Ground state of 7 logarithmic charges on the real line beside 1 fixed charge

7 classical unit charges move on the real line, with the pair energy −ln|x − x′|. Each also has the energy U(x) = x²/2 − 2x − ln|x|, from a displaced harmonic trap and a charge 1 fixed at 0. Find the lowest energy E₀, and how many charges lie on each side of 0.

Bounds, including the cost of any other n, are rounded outwards (lower ones down, upper ones up). Gaps come from the printed bounds.

With the order fixed, and the number n of charges left of 0, every term is convex, so the energy lies above its tangent plane and a stationary point is that sector's minimum. Following Stieltjes, let y = Π(x − x_i). The force on x_i from the other mobile charges is y″/(2y′), and must equal U′ = x − 2 − 1/x. So xy″ + (−2x² + 4x + 2)y′ vanishes at all 7 zeros of y, and is a multiple of y. The leading power fixes the factor as −14x + λ, with λ still free.

Moving −14xy to the left leaves a tridiagonal eigenvalue problem for λ:
1 ↦ 14x
x ↦ 12x² + 4x + 2
x² ↦ 10x³ + 8x² + 6x
x³ ↦ 8x⁴ + 12x³ + 12x²
x⁴ ↦ 6x⁵ + 16x⁴ + 20x³
x⁵ ↦ 4x⁶ + 20x⁵ + 30x⁴
x⁶ ↦ 2x⁷ + 24x⁶ + 42x⁵
x⁷ ↦ 28x⁷ + 56x⁶
The leading minors of λ minus this matrix, by the three-term recursion, are
λ
λ² − 4λ − 28
λ³ − 12λ² − 68λ + 224
λ⁴ − 24λ³ − 44λ² + 1520λ + 672
λ⁵ − 40λ⁴ + 180λ³ + 4144λ² − 12768λ − 46592
λ⁶ − 60λ⁵ + 800λ⁴ + 4864λ³ − 87728λ² − 64832λ + 810880
λ⁷ − 84λ⁶ + 2072λ⁵ − 7616λ⁴ − 234704λ³ + 1344448λ² + 4511872λ − 11633664
λ⁸ − 112λ⁷ + 4312λ⁶ − 58912λ⁵ − 111056λ⁴ + 7371392λ³ − 23307136λ² − 130704896λ + 234924032

The last has 8 real roots. Each gives a y with a different n, as isolating its zeros in interval arithmetic shows, so every sector is covered. Σx and E use the unrounded zeros.
λ | Σx | zeros | n | E, at least
−9.142 | 18.571 | 0.49, 1.16, 1.859, 2.575, 3.319, 4.119, 5.048 | 0 | −20.8169
−3.891 | 15.946 | −0.939, 0.835, 1.613, 2.377, 3.154, 3.979, 4.928 | 1 | −21.936419
1.568 | 13.216 | −1.291, −0.484, 1.283, 2.135, 2.96, 3.819, 4.794 | 2 | −20.7624
8.009 | 9.995 | −1.588, −0.823, −0.278, 1.766, 2.692, 3.606, 4.62 | 3 | −17.1895
15.484 | 6.258 | −1.858, −1.12, −0.568, −0.181, 2.283, 3.311, 4.391 | 4 | −10.9219
23.873 | 2.064 | −2.109, −1.389, −0.839, −0.417, −0.129, 2.867, 4.079 | 5 | −1.6675
33.077 | −2.539 | −2.343, −1.638, −1.092, −0.655, −0.321, −0.098, 3.608 | 6 | 10.8702
43.022 | −7.511 | −2.564, −1.871, −1.329, −0.885, −0.527, −0.256, −0.078 | 7 | 27.0530
Each sector attains its E, so −21.936419 ≤ E₀ ≤ −21.936418, with n = 1. Any other n costs at least 1.1 more. For n = 1, y ≈ x⁷ − 15.95x⁶ + 97.18x⁵ − 275.4x⁴ + 320.2x³ + 41.89x² − 361.7x + 185.9.

Cluster bounds, for comparison. Averaging over all subsets of m charges, E is 42/(m(m − 1)) times the mean energy of a subset in the weaker field tU, with t = (m − 1)/6. The same equation gives a subset's minimum. The last column is the gap per pair, relative to the unit coupling.
m | t | best positions | minimum | factor | lower bound | gap
2 | 1/6 | 1.04, 4.162 | −1.58302 | 21 | −33.244 | 54%
3 | 1/3 | −0.827, 2.098, 4.234 | −3.95314 | 7 | −27.672 | 27%
4 | 1/2 | −0.877, 1.49, 2.954, 4.524 | −7.30903 | 7/2 | −25.582 | 17%
5 | 2/3 | −0.907, 1.166, 2.295, 3.434, 4.706 | −11.44994 | 21/10 | −24.045 | 10%
6 | 5/6 | −0.926, 0.968, 1.889, 2.8, 3.751, 4.833 | −16.33430 | 7/5 | −22.869 | 4.4%